¹⁰⁹Xe in the g9/2–d5/2 shell model with a surface delta force, spin 9/2

¹⁰⁹Xe is modelled as 14 protons and 15 neutrons outside an inert ⁸⁰Zr core, in the finite basis of the orbits 0g9/2 and 1d5/2 at ε = 0 and 3 MeV. They interact only through the surface delta force −4πA δ(Ω₁₂), with all radial integrals set to 1 and A = 0.3 MeV. Bound E, the lowest of the 25 levels with spin I = 9/2.

Bounds are rounded outwards (lower ones down, upper ones up). Gaps come from the printed numbers.

Diagonal elements of the interaction V, in MeV:
g9/2–g9/2, J = 0…9: −1.50, −0.77, −0.36, −0.34, −0.19, −0.27, −0.11, −0.30, −0.06, −0.54
g9/2–d5/2, J = 2…7: −0.57, −0.49, −0.06, −0.53, −0.01, −0.94 (T = 0) and −0.86, 0, −0.31, 0, −0.15, 0 (T = 1)
d5/2–d5/2, J = 0…5: −0.90, −0.49, −0.21, −0.27, −0.09, −0.43
Between J = 0 pairs in g9/2, d5/2, V ≈ [−1.50, −1.16; −1.16, −0.90].

Average over all determinants of protons (g9/2)¹⁰ (d5/2)⁴, neutrons (g9/2)¹⁰ (d5/2)⁵. Pair counts times means of the unrounded V, isospin 0 then 1, are 55·(−0.4091) + 135·(−0.1667) for g9/2–g9/2, 45·(−0.4500) + 135·(−0.1500) for g9/2–d5/2 and (35/3)·(−0.3857) + (73/3)·(−0.1800) for d5/2–d5/2. With Σε = 27, this centroid, taken without regard to spin, is −67.38.

H is the sum over 406 pairs of V + (ε₁ + ε₂)/28, whose lowest eigenvalues, with their (J, T), are at least −2.325 (0, 1), −1.335 (2, 1), −1.185 (1, 0) and −1.162 (7, 0). So E ≥ 406·(−2.325) ≥ −943.95. By Sasaki's bound one pair state holds at most (29 − 1)/2 = 14 pairs, so filling the multiplets gives E ≥ 42·(−2.325) + 210·(−1.335) + 42·(−1.185) + 112·(−1.162) ≥ −557.92.

Minimizing ⟨H⟩ over two-body density matrices that obey necessary conditions gives a lower bound. Coupled to good angular momentum, the matrix has 44 entries, with ⟨I²⟩ = 99/4 (which fixes the spin only on average) and ⟨T²⟩ ≥ 3/4. D, Q and G require ⟨O†O⟩ ≥ 0 for O = aa, a†a† and a†a, and T1 and T2 require ⟨O†O + OO†⟩ ≥ 0 for a†a†a† and a†a†a, in blocks labelled by the rank and isospin of O. Where a row's optimum clearly violates a block not yet imposed, one is named.
conditions | blocks, largest size | E ≥ | gap | violated eigenvalue | time
D | 16, 3 | −541.57 | 19739% | G(1, 0): −21 | 20 ms
DQ | 32, 3 | −69.03 | 50% | G(5, 0): −0.013 | 50 ms
DG | 36, 4 | −72.00 | 173% | Q(0, 1): −0.16 | 60 ms
DQG | 52, 4 | −69.03 | 50% | T2(5/2, 1/2): −0.094 | 70 ms
+T1 | 76, 16 | −69.03 | 50% | T2(5/2, 1/2): −0.094 | 0.2 s
+T2 | 103, 50 | −68.71 | 36% | – | 1 s
From above, diagonalization (107 states, 0.2 s) gives −67.84. So −68.71 ≤ E ≤ −67.84 MeV, with the lower bound from the +T2 row, whose own certificate isn't printed. Gaps to that upper bound are shares of 2.40 MeV, the depth of V's lowest eigenvalue.

In the trial state, the DQG certificate's squares make up its gap of 1.19 MeV (Q 95%, G 5%).

The orbits' occupations (uncertified), and the number of pairs in the fullest J = 0 isotriplet:
optimum | g9/2 | d5/2 | pairs
DQ | 19.57 | 9.43 | 3.48
DQG | 19.67 | 9.33 | 3.36
+T1 | 19.67 | 9.33 | 3.36
+T2 | 19.82 | 9.18 | 3.10
diagonalization | 19.80 | 9.20 | 2.94

The lowest level of each of these spins, with the same H, has these two lower bounds and upper bound:
I | DQG | +T2 | E ≤
1/2 | −69.42 | −69.32 | −67.83
3/2 | −69.41 | −69.28 | −67.62
5/2 | −69.40 | −69.21 | −68.82
7/2 | −69.35 | −69.02 | −67.72
9/2 | −69.03 | −68.71 | −67.84
11/2 | −68.40 | −68.31 | −67.37
13/2 | −67.65 | −67.64 | −67.53
These figures can't order I = 1/2, 3/2 or 7/2 against I = 5/2. Above the I = 5/2 level, I = 9/2 lies at 0.11 to 1.37, I = 13/2 lies at 1.18 to 1.68 and I = 11/2 lies at 0.51 to 1.84 MeV. A mixture of the I = 5/2 and 13/2 trial states has the same ⟨I²⟩ as I = 9/2 and an energy of at most −68.30, so no further positivity condition could lift that spin's bound above that energy.